Raising a lower bound a few Pauli strings at a time: the π electrons of thymine with its C5–O6 bond stretched to 2.10 Å

Thymine (C₅H₆N₂O₂, SMILES Cc1c[nH]c(=O)[nH]c1=O, with its heavy atoms numbered from the left), with its C5–O6 bond stretched from 1.21 to 2.10 Å. Bond lengths in Å: C2–C3 1.34; N4–C5 1.38; C5–N7 1.37; C8–O9 1.21. We keep 10 electrons in 8 delocalized RHF/6-31G orbitals, named by their main parts, and freeze the other 56. Filled in the mean field: 1 = p(C2) + p(C3) + p(N4) + p(C5) + p(N7) + p(C8) + p(O9), 2 = p(C3) + p(N4) − p(C8) − p(O9), 3 = p(C2) + p(C3) − p(C5) − p(O6) − p(N7) + p(O9), 4 = p(O6), 5 = p(C2) + p(C3) − p(N4) − p(O9). Empty: 6 = p(C2) − p(C3) + p(C5) − p(N7) + p(C8) − p(O9), 7 = p(N4) − p(C5) + p(C8) − p(O9), 8 = p(C2) − p(C3) + p(N4) − p(C5) + p(N7) − p(C8) + p(O9).

We keep only the states in which each of the orbital pairs (2, 7), (3, 8) and (5, 6) holds one up and one down electron. Orbitals 1 and 4 stay full. Each electron is then a qubit, which is 0 in the first orbital of its pair and 1 in the second. Qubits 1, 2 and 3 are the pairs' up electrons, and 4, 5 and 6 their down electrons. Leaving out states can only raise the energy, so a lower bound for these qubits is not one for the whole active space. In Pauli strings, with rounded coefficients in millihartree and without its constant or any very small terms, H is defined as the average of this sum and its image under the exchange of qubits 1 ↔ 4, 2 ↔ 5 and 3 ↔ 6:
−54 X1 − 498 Z1 − 11 X2 − 551 Z2 − 25 X3 − 260 Z3 − 16 X1X2 − 20 X1Z2 − 21 Y1Y2 + 28 Z1X2 − 43 Z1Z2 − 41 X1X3 − 5 X1Z3 − 8 Y1Y3 + 16 Z1X3 − 13 Z1Z3 + 44 X1X4 + 55 X1Z4 + 42 Z1Z4 + 28 X1X5 − 2 X1Z5 − 4 Z1X5 − 14 Z1Z5 + 25 X1Z6 + 14 Z1X6 + 6 Z1Z6 − 37 X2X3 − 20 X2Z3 − 28 Y2Y3 − 5 Z2X3 − 32 Z2Z3 + 37 X2X5 − 23 X2Z5 + 26 Z2Z5 + 62 X2X6 + 30 X2Z6 − 19 Z2X6 + 65 X3X6 + 18 X3Z6 + 12 Z3Z6

E₀ is the lowest eigenvalue of this H. Its energy is linear in the moments, the expectation values of Pauli strings. As H is real, we can take the state to be real, so that strings with an odd number of Y's have moment zero. We also average the state over the exchange, so that a string and its image have the same moment. Minimizing ⟨H⟩ over all values of the moments that meet a chosen set of necessary conditions is a semidefinite program, and gives a lower bound (the moment or sum-of-squares hierarchy, or bootstrap).

The conditions that we impose are:
- Box bounds: every moment is within ±1.
- The square O†O has ⟨O†O⟩ ≥ 0 for every real combination O of the operators in a chosen basis, so that their moment matrix ⟨A†B⟩ is positive semidefinite. The basis can hold 1 and any string on one or two qubits, times i if it has an odd number of Y's. Products follow from X² = Y² = Z² = 1, XY = iZ, YZ = iX and ZX = iY. A moment enters the program when it first appears in H or in a condition, so a larger basis can bring new unknowns. So we test a candidate on the known part of its matrix, leaving out the operators whose products with it are new moments.

This H is small enough to diagonalize, so we do that first. To make a trial state, we take the main kets of the exact lowest state, and optimize and round their amplitudes. This trial state, which we don't normalize, gives an upper bound. Its kets give the qubits in order, with Z = 1 on 0 and Z = −1 on 1.
ψ = 1000|000000⟩ − 115|001001⟩ − 45|001010⟩ − 45|010001⟩ − 40|100100⟩ − 33|010010⟩ + 26|101000⟩ + 26|000101⟩ + 18|011000⟩ + 18|000011⟩ − 17|010100⟩ − 17|100010⟩ − 11|001000⟩ − 11|001100⟩ − 11|000001⟩ − 11|100001⟩ + 5|101101⟩ + 5|011011⟩ − 3|100000⟩ − 3|000100⟩ + 2|010000⟩ + 2|000010⟩ + 2|011010⟩ + 2|110110⟩ + 2|101110⟩ + 2|110101⟩ + 2|011101⟩ + 2|010011⟩ + 2|101011⟩ − |111010⟩ − |111001⟩ − |010111⟩
Its energy is U ≈ −1339.720, and its correlation energy, counted from its first ket, is 14.7. By the gap we mean U minus the lower bound, and by a gain or loss a rise or fall of the lower bound. We also use E₀ to judge our progress and decide when to stop.

We start with these operators in the basis:
Basis: 1, X1, iY1, Z1, X2, iY2, Z2, X3, iY3, Z3, X4, iY4, Z4, X5, iY5, Z5, X6, iY6, Z6
The bound is then −1346.26.

At each step we look for single operators or small groups that would rule out the current minimizer, and shortlist them, mainly by cheap estimates that use ψ. We try each candidate by solving again, and keep the one that raises the bound most per operator. Those that we show or work through are picked afterwards: the winner, and a sample that favours large gains and violations. Choices are made before rounding, and ties or very near ties are broken arbitrarily. Gains, losses and computed bounds follow from the rounded gaps, so a very small gain or loss shows as zero. Moments, matrix entries, weights and other diagnostics are each rounded from unrounded values, so they can disagree in the last digits, or show as zero when small. Numbers are computed in floating point unless they are called proved. Proved bounds are rounded outwards, and the windows between them come from the printed numbers, as do percentages. By the minimizer we mean the optimal moments, taken near their analytic centre if they aren't unique.

The dual solution is a certificate: it writes ⟨H⟩ as the bound plus nonnegative terms, such as weighted squares. A term's slack is its value in ψ, so the slacks add up to the gap and show where the bound, or ψ, falls short. In a tight certificate, an operator's square can therefore have a large weight only if the operator nearly annihilates ψ. A certificate's split into squares isn't unique, so squares that we quote in different places can come from different splits. If a square averages to −v at the minimizer, forcing it up to zero should raise the bound by about kv²/2, where k is its stiffness. A new operator often gains more than that, since it allows other squares too. One extra solve gives the stiffness of every square: 1/k = gᵀ(∇²Φ)⁻¹g, where g is the gradient of that average with respect to the independent moments, and Φ = −μ Σ log det is the interior-point solver's barrier, summed over the blocks and scalar inequalities, at the central path's point with μ = gap/200.

Step 1. The gap is 6.54. We try 29 candidates, and show 10.
Terms with most slack, taking at most one from each block: the square of Z3 + Z6 + 0.45 X3 − 1.06 + … with weight 9.3 has 2.1.
The off-diagonal moments that lower the minimizer's energy most, relative to ψ, are ⟨X3X6⟩ = −0.31 (−0.23 in ψ; coefficient 65 in ⟨H⟩, counting every term with this moment), ⟨X1X4⟩ = −0.14 (−0.08 in ψ; coefficient 44 in ⟨H⟩), ⟨X2X6⟩ = −0.14 (−0.09 in ψ; coefficient 62 in ⟨H⟩) and ⟨X1X3⟩ = 0.09 (0.06 in ψ; coefficient −41 in ⟨H⟩).
add | lowest eigenvector of the enlarged matrix | eigenvalue −v | eigenvector's square in ψ | k | kv²/2 | gain
Z1Z6 | 0.5 Z1 + 0.5 Z6 − 0.5 Z1Z6 − 0.5 + … | −0.059 | 0.0006 | 1100 | 1.9 | 1.18
Z2Z3 | 0.5 Z2 − 0.5 Z3 + 0.5 Z2Z3 − 0.5 + … | −0.030 | 0.013 | 5200 | 2.3 | 0.97
Z2X6 | 0.8 X6 + 0.4 iY6 − 0.4 Z2X6 − 0.1 iY3 + … | −0.025 | 0.0046 | 9200 | 2.9 | 2.38
X3X6 | 0.4 Z3 + 0.4 Z6 − 0.2 X3X6 − 0.8 + … | −0.059 | 0.0073 | 2200 | 3.8 | 2.84
iX3Y6 | 0.6 Z6 + 0.6 Z3 + 0.3 iX3Y6 − 0.2 Z4 + … | −0.12 | 0.011 | 500 | 3.6 | 3.12
X3Z6 | 0.7 X3 + 0.4 iY3 − 0.4 X3Z6 − 0.3 iY6 + … | −0.072 | 0.011 | 1300 | 3.4 | 3.29
iY3X6 | 0.6 Z3 + 0.6 Z6 + 0.3 iY3X6 − 0.2 Z1 + … | −0.12 | 0.011 | 500 | 3.6 | 3.12
Y3Y6 | 0.4 Z3 + 0.4 Z6 + 0.2 Y3Y6 − 0.8 + … | −0.053 | 0.0094 | 2500 | 3.5 | 2.43
iY3Z6 | 0.7 iY3 + 0.4 X3 − 0.4 iY3Z6 + 0.3 X6 + … | −0.067 | 0.011 | 1400 | 3.1 | 3.25
iZ3Y6 | 0.7 iY6 + 0.4 X6 − 0.4 iZ3Y6 + 0.3 X3 + … | −0.067 | 0.011 | 1400 | 3.1 | 3.25
We keep X3Z6. The new certificate has X3Z6 in the square of X3 + 0.79 iY3 − 0.43 iY6 − 0.3 X3Z6 + …, with weight 59, and its cross terms with X3Z6 supply 15 of the coefficient 65 of ⟨X3X6⟩ in ⟨H⟩.

Step 2. The gap is 3.25. We try 30 candidates, and show 8.
Terms with most slack: the square of Z4 + Z1 + 0.81 X4 + 0.81 X1 + … with weight 20 has 1.1.
(a) The minimizer has ⟨Z2Z3⟩ = 0.979 (0.962 in ψ) and ⟨X3X6⟩ = −0.246. For O = Z5 − Z6 − 0.2 iX3Y6,
⟨O†O⟩ = 2.04 − 2⟨Z2Z3⟩ + 0.4⟨X3X6⟩ = 2.0400 − 1.9580 − 0.0984 = −0.0164, against 0.025 in ψ.
Adding iX3Y6 would bring in 4 new moments, and give the enlarged matrix the lowest eigenvalue −0.021, whose eigenvector's square has stiffness 910, which suggests a gain of 0.20. It gains 0.32.
(b) The minimizer has ⟨Z1Z2⟩ = 0.9996 (0.987 in ψ) and ⟨X2X6⟩ = −0.123. For O = Z4 − Z5 − 0.1 iX3Y5,
⟨O†O⟩ = 2.01 − 2⟨Z1Z2⟩ + 0.2⟨X2X6⟩ = 2.0100 − 1.9992 − 0.0246 = −0.0138, against 0.016 in ψ.
Adding iX3Y5 would bring in 4 new moments, and give eigenvalue −0.016 and stiffness 7300, so we expect 0.93. It gains 0.89.
Gains from other candidates: iY1Z2 → 0.80; Z1Z4 → 0.47; iY3Z6 → 0.10; iZ3Y6 → 0.05; iY4Z5 → 0.80; iZ4Y5 → 0.82.
We keep iX3Y5.

Step 3. The gap is 2.357. We try 29 candidates, and show 9.
Terms with most slack: the square of Z4 − 0.97 Z5 + 0.89 Z1 + 0.79 X1 + … with weight 23 has 0.9.
(a) The minimizer has ⟨Z1Z4⟩ = 0.956 (1.00 in ψ), ⟨Z1⟩ = 0.9882, ⟨X1X4⟩ = −0.13 and ⟨Y1Y4⟩ = 0.12. For O = Z1 + Z4 + 0.2 iY1X4 − 1.9,
⟨O†O⟩ = 5.65 + 2⟨Z1Z4⟩ + 0.4⟨X1X4⟩ − 7.6⟨Z1⟩ − 0.4⟨Y1Y4⟩ = 5.650 + 1.912 − 0.052 − 7.510 − 0.048 = −0.048, against 0.018 in ψ.
Adding iY1X4 would bring in 5 new moments, and give eigenvalue −0.017 and stiffness 4000, so we expect 0.58. It gains 0.979.
(b) The minimizer has ⟨Z2Z3⟩ = 0.9728 (0.962 in ψ) and ⟨X3X6⟩ = −0.241. For O = Z5 − Z6 − 0.24 iX3Y6,
⟨O†O⟩ = 2.0576 − 2⟨Z2Z3⟩ + 0.48⟨X3X6⟩ = 2.0576 − 1.9456 − 0.1157 = −0.0037, against 0.024 in ψ.
Adding iX3Y6 would bring in the new moments ⟨Y1X3Y6⟩, ⟨Y1Y3X6⟩ and ⟨Y2X3Y6⟩, and give eigenvalue −0.021 and stiffness 1000, so we expect 0.22. It gains 0.256.
Gains from other candidates: X1Z2 → 0.354; iX1Y4 → 0.978; X1Z4 → 0.817; Z1X4 and iZ1Y4 → 0.886; iZ1Y4 → 0.793; iY2X5 → 0.604; iY3X6 → 0.236.
We keep iY1X4.

Step 4. The gap is 1.378. We try 30 candidates, and show 11.
(a) The minimizer has ⟨Z2Z3⟩ = 0.9736 (0.962 in ψ) and ⟨X3X6⟩ = −0.241. For O = Z5 − Z6 − 0.24 iX3Y6,
⟨O†O⟩ = 2.0576 − 2⟨Z2Z3⟩ + 0.48⟨X3X6⟩ = 2.0576 − 1.9472 − 0.1157 = −0.0053, against 0.024 in ψ.
Adding iX3Y6 would bring in 4 new moments, and give eigenvalue −0.021 and stiffness 1100, so we expect 0.24. It gains 0.237.
(b) The minimizer has ⟨Z1Z2⟩ = 0.9920 (0.987 in ψ), ⟨X2X5⟩ = −0.093 (−0.069 in ψ; coefficient 37 in ⟨H⟩), ⟨X2X3⟩ = 0.06 and ⟨X2X6⟩ = −0.102. For O = Z4 − Z5 − 0.1 iX2Y5 − 0.1 iX3Y5,
⟨O†O⟩ = 2.02 − 2⟨Z1Z2⟩ + 0.2⟨X2X5⟩ + 0.2⟨X2X6⟩ + 0.02⟨X2X3⟩ = 2.02000 − 1.98400 − 0.01860 − 0.02040 + 0.00120 = −0.00180, against 0.014 in ψ.
Adding iX2Y5 would bring in 5 new moments, and give eigenvalue −0.0078 and stiffness 9400, so we expect 0.29. It gains 0.539.
Gains from other candidates: iX1Y2 and iY1X2 → 0.286; Z1X2 → 0.276; iZ1Y2 → 0.326; X1X4 → 0.109; X2Z3 and iY2Z3 → 0.386; X2Z3, Z2X3 and X3Z5 → 0.637; iY3X6 → 0.226; iX4Y5 and iY4X5 → 0.375; X5Z6 and iY5Z6 → 0.390.
We keep iX2Y5.

Step 5. The gap is 0.839. We try 30 candidates, and show 10.
Off the diagonal, the energy is lowered most by ⟨X1X3⟩ = 0.072 (0.056 in ψ; coefficient −41 in ⟨H⟩), ⟨X3X6⟩ = −0.238 (−0.230 in ψ; coefficient 65 in ⟨H⟩) and ⟨X1X5⟩ = −0.051 (−0.037 in ψ; coefficient 28 in ⟨H⟩).
add | eigenvector | −v | in ψ | k | kv²/2 | gain
iY1Z2, iY1Z4 | 0.7 X1 + 0.7 iY1 + 0.2 iY1Z2 − 0.2 iY1Z4 + … | −0.0018 | 0.0014 | 110000 | 0.18 | 0.249
iY1X3 | 0.7 Z1 + 0.2 Z4 − 0.04 iY1X3 − 0.7 + … | −0.0011 | 0.0018 | 270000 | 0.16 | 0.117
Z1X4 | 0.8 X4 + 0.5 iY4 − 0.3 Z1X4 − 0.2 + … | −0.0013 | 0.00060 | 170000 | 0.14 | 0.099
iX1Y5 | 0.6 Z5 + 0.5 Z1 + 0.05 iX1Y5 − 0.5 + … | −0.0021 | 0.0023 | 46000 | 0.10 | 0.210
iY1X5 | 0.6 Z5 + 0.5 Z1 + 0.05 iY1X5 − 0.5 + … | −0.0023 | 0.0022 | 43000 | 0.11 | 0.220
iY2X6 | 0.4 Z2 − 0.3 Z3 + 0.06 iY2X6 − 0.5 + … | −0.00038 | 0.0017 | 50000 | 0.004 | 0.004
iX3Y6 | 0.6 Z6 + 0.5 Z3 − 0.4 Z2 + 0.2 iX3Y6 + … | −0.011 | 0.0051 | 1500 | 0.091 | 0.109
iY3X6 | 0.6 Z3 + 0.4 Z6 − 0.4 Z2 + 0.2 iY3X6 + … | −0.011 | 0.0049 | 1600 | 0.10 | 0.119
iY4X6 | 0.6 Z4 + 0.3 Z1 − 0.04 iY4X6 − 0.7 + … | −0.0011 | 0.0016 | 290000 | 0.18 | 0.127
iZ5Y6 | 0.8 X6 + 0.5 iZ5Y6 + 0.3 iY6 + 0.2 X3 + … | −0.0042 | 0.0033 | 11000 | 0.10 | 0.136
We keep iY1X5.

Step 6. The gap is 0.619. We try 29 candidates, and show 9.
Terms with most slack: the square of Z5 − 0.32 X4 − 0.31 iY4 − 1 + … with weight 95 has 0.22.
Off the diagonal, the energy is lowered most by ⟨X1X3⟩ = 0.070 (0.056 in ψ; coefficient −41 in ⟨H⟩), ⟨X3X6⟩ = −0.237 (−0.230 in ψ; coefficient 65 in ⟨H⟩) and ⟨X2X3⟩ = 0.059 (0.049 in ψ; coefficient −37 in ⟨H⟩).
add | eigenvector | −v | in ψ | k | kv²/2 | gain
iX1Y3 | 0.6 Z1 + 0.3 Z4 − 0.03 iX1Y3 − 0.7 + … | −0.00084 | 0.0010 | 290000 | 0.10 | 0.103
iY1X3 | 0.7 Z1 + 0.2 Z4 − 0.04 iY1X3 − 0.6 + … | −0.0011 | 0.0011 | 220000 | 0.13 | 0.127
iY1Z4 | 0.7 iY1 + 0.5 X1 − 0.2 iY1Z4 − 0.2 Z1 + … | −0.00059 | 0.00072 | 280000 | 0.049 | 0.054
iX1Y5 | 0.5 Z1 + 0.4 iY4 + 0.4 X4 − 0.2 iX1Y5 + … | −0.0012 | 0.0012 | 5000 | 0.004 | 0.054
Z2X3 | 0.6 Z2X3 + 0.5 iY3 − 0.5 X3Z6 + 0.4 X3 + … | −0.0037 | 0.0027 | 5800 | 0.040 | 0.090
iY3Z5 | 0.8 X3 + 0.5 iY3Z5 + 0.3 iY3 + 0.2 X6 + … | −0.0027 | 0.0016 | 9100 | 0.033 | 0.056
iX3Y6 | 0.6 Z6 + 0.5 Z3 − 0.4 Z2 + 0.2 iX3Y6 + … | −0.0067 | 0.0050 | 1900 | 0.043 | 0.055
iY3X6 | 0.7 Z3 + 0.4 Z6 − 0.3 Z2 + 0.2 iY3X6 + … | −0.0068 | 0.0047 | 2100 | 0.049 | 0.067
Z5X6 | 0.8 iY6 + 0.4 Z5X6 + 0.4 X6 + 0.3 X3Z6 + … | −0.0019 | 0.0021 | 23000 | 0.042 | 0.074
We keep iY1X3. The new certificate has iY1X3 in the square of Z1 + 0.25 Z4 − 0.05 iY1X3 − 1.05 + …, with weight 80, and its cross terms with iY1X3 supply −8.2 of the coefficient −41 of ⟨X1X3⟩ in ⟨H⟩.

Step 7. The gap is 0.492. We try 29 candidates, and show 7.
add | eigenvector | −v | in ψ | k | kv²/2 | gain
iY1Z3 | 0.6 X1 + 0.5 iY1 + 0.09 iY1Z3 − 0.4 + … | −0.00041 | 0.00079 | 390000 | 0.033 | 0.057
iZ1Y3 | 0.8 X3 + 0.4 iZ1Y3 + 0.3 iY3 + 0.2 Z1 + … | −0.0021 | 0.0018 | 13000 | 0.029 | 0.049
Y1Y4 | 0.5 Y1Y4 − 0.5 iY1X4 + 0.4 X3 + 0.4 iY3 + … | −0.018 | 0.0024 | 280 | 0.045 | 0.078
iX3Y6 | 0.5 Z6 + 0.5 Z3 − 0.4 Z2 + 0.2 iX3Y6 + … | −0.0088 | 0.0036 | 2700 | 0.10 | 0.122
iY3X6 | 0.6 Z3 + 0.4 Z6 − 0.3 Z2 + 0.2 iY3X6 + … | −0.0087 | 0.0033 | 2900 | 0.11 | 0.135
iY5X6 | 0.7 Z5 − 0.2 X2 − 0.03 iY5X6 − 0.5 + … | −0.00052 | 0.00070 | 300000 | 0.041 | 0.089
iZ5Y6 | 0.8 X6 + 0.4 iY6 + 0.4 iZ5Y6 + 0.2 X3 + … | −0.0019 | 0.0021 | 25000 | 0.045 | 0.063
We keep iY3X6.

Step 8. The gap is 0.357. We try 30 candidates, and show 8.
The minimizer has ⟨X1Y2Y4X5⟩ = −0.126 (0.00 in ψ; coefficient 0 in ⟨H⟩), ⟨Z1⟩ = 0.9936 and ⟨X1X4⟩ = −0.085. For O = iY1X4 − Y1Y4 + 0.1 Z1 + 0.1 iX2Y5,
⟨O†O⟩ = 2.02 − 2⟨Z1⟩ + 0.2⟨X1X4⟩ + 0.2⟨X1Y2Y4X5⟩ = 2.0200 − 1.9872 − 0.0170 − 0.0252 = −0.0094, against 0.014 in ψ.
Adding Y1Y4 would bring in the new moments ⟨Y1Z2Y4⟩, ⟨Y1Z3Y4⟩ and ⟨Y1X3Y4Z6⟩, and give eigenvalue −0.020 and stiffness 110, so we expect 0.022. It gains 0.091.
Gains from other candidates: Y1Y3 and Y1Y6 → 0.040; X1Z4 and iY1Z4 → 0.039; Z1Z4 → 0.042; iX1Y6 → 0.049; Y2Y5 → 0.035; Z2Z5 → 0.022; iY3Z6 → 0.016.
We keep Y1Y4. The new certificate has Y1Y4 in the square of Z1 + 0.35 iY1X4 − 0.25 Y1Y4 − 1.13 + …, with weight 114.

Step 9. The gap is 0.266. We try 29 candidates, and show 8.
Off the diagonal, the energy is lowered most by ⟨X2X3⟩ = 0.055 (0.049 in ψ; coefficient −37 in ⟨H⟩), ⟨X1X3⟩ = 0.060 (0.056 in ψ; coefficient −41 in ⟨H⟩), ⟨X3X6⟩ = −0.2323 (−0.2297 in ψ; coefficient 65 in ⟨H⟩) and ⟨X2X6⟩ = −0.0974 (−0.0947 in ψ; coefficient 62 in ⟨H⟩).
add | eigenvector | −v | in ψ | k | kv²/2 | gain
Z1Z4 | 0.5 Z1 − 0.5 Z1Z4 + 0.5 Z4 − 0.5 + … | −0.0011 | 0.00002 | 54000 | 0.033 | 0.030
iY2Z3 | 0.7 X2 + 0.6 iY2 − 0.3 Z5 + 0.04 iY2Z3 + … | −0.000083 | 0.00034 | 2700000 | 0.009 | 0.021
iY2X5 | 0.5 iY6 − 0.4 X3 − 0.4 iY3 + 0.3 iY2X5 + … | −0.0020 | 0.0010 | 480 | 0.001 | 0.006
Y2Y5 | 0.5 iX2Y5 − 0.5 Y2Y5 − 0.4 X6 − 0.4 iY6 + … | −0.0068 | 0.0051 | 300 | 0.007 | 0.025
Z2X5 | 0.7 X5 + 0.6 iY5 − 0.1 Z2X5 − 0.1 iY2 + … | −0.00014 | 0.00021 | 800000 | 0.008 | 0.010
iX3Y4 | 0.6 Z3 − 0.3 iY6 + 0.021 iX3Y4 − 0.5 + … | −0.00031 | 0.0010 | 170000 | 0.008 | 0.012
Y3Y6 | 0.6 iY3X6 − 0.5 Y3Y6 + 0.4 Z3 − 0.3 + … | −0.0032 | 0.0071 | 890 | 0.005 | 0.010
iY5X6 | 0.6 Z5 + 0.3 Z3 − 0.024 iY5X6 − 0.5 + … | −0.00040 | 0.00058 | 420000 | 0.034 | 0.049
We keep iY5X6.

Step 10. The gap is 0.217. We try 30 candidates, and show 9.
Terms with most slack: the square of Z1 − 0.97 Z5 + 0.43 X2 + 0.41 iY2 + … with weight 57 has 0.08.
add | eigenvector | −v | in ψ | k | kv²/2 | gain
Y1Y3, iY1X6, X5X6 | 0.5 iY1X3 − 0.5 iY5X6 − 0.5 X5X6 − 0.5 Y1Y3 + … | −0.11 | 0.004 | 1.0 | 0.006 | 0.034
Y1Y3, X5X6 | 0.5 iY5X6 + 0.5 X5X6 − 0.5 iY1X3 + 0.5 Y1Y3 + … | −0.094 | 0.020 | 1.0 | 0.004 | 0.019
Z1Z3 | 0.6 iY6 + 0.5 X6 − 0.4 Z1Z3 + 0.4 Z3 + … | −0.0016 | 0.00045 | 3700 | 0.005 | 0.004
Z1Z4 | 0.5 Z1 − 0.5 Z1Z4 + 0.5 Z4 − 0.5 + … | −0.0012 | 0.00002 | 59000 | 0.042 | 0.033
iX1Y6 | 0.6 Z1 + 0.2 iY1 + 0.015 iX1Y6 − 0.7 + … | −0.00013 | 0.00025 | 620000 | 0.005 | 0.014
iY2X3 | 0.5 Z3 + 0.4 iY6 − 0.021 iY2X3 − 0.4 + … | −0.00017 | 0.00032 | 360000 | 0.005 | 0.008
Y2Y5 | 0.6 iX2Y5 − 0.6 Y2Y5 − 0.3 X6 − 0.3 iY6 + … | −0.0078 | 0.0051 | 140 | 0.004 | 0.017
iY3X5 | 0.5 iX3Y5 − 0.5 iY3X5 + 0.4 iY2 + 0.4 X2 + … | −0.0057 | 0.0016 | 410 | 0.007 | 0.028
iZ3Y5 | 0.5 X3 + 0.5 iY3 + 0.4 Z1 − 0.07 iZ3Y5 + … | −0.00027 | 0.00032 | 430000 | 0.016 | 0.017
We keep Z1Z4. To see why Z1Z4 and Z1 go together, note that Z1Z4|000000⟩ = Z1|000000⟩. So this ket of ψ is annihilated by Z1Z4 − Z1. Its square averages to 0.011 in ψ, against 1.0 for Z1Z4 alone. The new certificate has Z1Z4 in the square of iY4 + 0.97 X4 + 0.85 Z1 − 0.78 Z1Z4 + …, with weight 18.

In tables, O combines the new operators, and perhaps some already in the basis, so that its square has a negative average at the minimizer.

Steps 11 to 15, showing only what we keep:
step | gap | add | O | ⟨O†O⟩ | in ψ | gain
11 | 0.184 | iY3X5 | X2 + iY2 + 0.9 iX3Y5 − 0.9 iY3X5 + 0.2 iY5X6 + 0.1 X6 | −0.0044 | 0.012 | 0.031
12 | 0.153 | X2X3, iY2X3 | (no short one found with round coefficients and a sizeable violation) | – | – | 0.029
13 | 0.124 | iX2Y3 | (no short one found with round coefficients and a sizeable violation) | – | – | 0.016
14 | 0.108 | iY1X2 | (no short one found with round coefficients and a sizeable violation) | – | – | 0.012
15 | 0.096 | Z3Z6 | Z3 − 0.86 Z3Z6 + 0.76 Z6 + 0.4 iY3X6 − 0.86 | −0.0016 | 0.00069 | 0.009

With 16 operators added, the bound is −1339.807 and the gap is 0.087. We stop here, because little is left to gain in this way.

Putting every allowed operator into the basis would leave a gap of 0.037.

To see which of the first 14 choices still matter, we take each out of the final basis in turn:
operators | gain when added | loss if removed now
X3Z6 | 3.29 | 0.045
iX3Y5 | 0.89 | 0.011
iY1X4 | 0.979 | 0.035
iX2Y5 | 0.539 | 0.084
iY1X5 | 0.220 | 0.049
iY1X3 | 0.127 | 0.054
iY3X6 | 0.135 | 0.077
Y1Y4 | 0.091 | 0.053
iY5X6 | 0.049 | 0.008
Z1Z4 | 0.033 | 0.017
iY3X5 | 0.031 | 0.008
X2X3, iY2X3 | 0.029 | 0.032
iX2Y3 | 0.016 | 0.026
iY1X2 | 0.012 | 0.014

The sum-of-squares certificate for the conditions that we chose, rounded to rational numbers and verified in exact arithmetic, proves E₀ ≥ −1339.807. These are some of its main squares:
weight | operator | slack
153 | X5 + 0.99 iY5 − 0.47 Z5 + 0.42 + … | 0.020
131 | iY4 + 0.99 X4 + 0.17 Z1 − 0.19 + … | 0.020
92 | iY6 + 0.97 X6 + 0.23 X3Z6 − 0.17 + … | 0.015
79 | Z1 + 0.32 iY1X4 − 0.23 Y1Y4 − 0.79 + … | 0.007
43 | Z5 + 0.27 Z2 + 0.18 iX3Y5 − 1.2 + … | 0.007
34 | Z3 − 0.5 Z2 + 0.46 iY2X3 − 0.52 + … | 0.005
Note that X5|000000⟩ = −iY5|000000⟩. So this ket of ψ is annihilated by X5 + iY5. Its square averages to 0.015 in ψ, against 1.0 for X5 alone.
Note that iY4|000000⟩ = −X4|000000⟩. So this ket of ψ is annihilated by iY4 + X4. Its square averages to 0.011 in ψ, against 1.0 for iY4 alone.
Note that iY6|000000⟩ = −X6|000000⟩. So this ket of ψ is annihilated by iY6 + X6. Its square averages to 0.065 in ψ, against 1.0 for iY6 alone.

With the trial state, we have proved −1339.807 ≤ E₀ ≤ −1339.720, a window of 0.087, or 0.59% of ψ's correlation energy. Our earlier diagonalization gave E₀ ≈ −1339.757, so the lower bound is off by 0.050 and the upper by 0.037.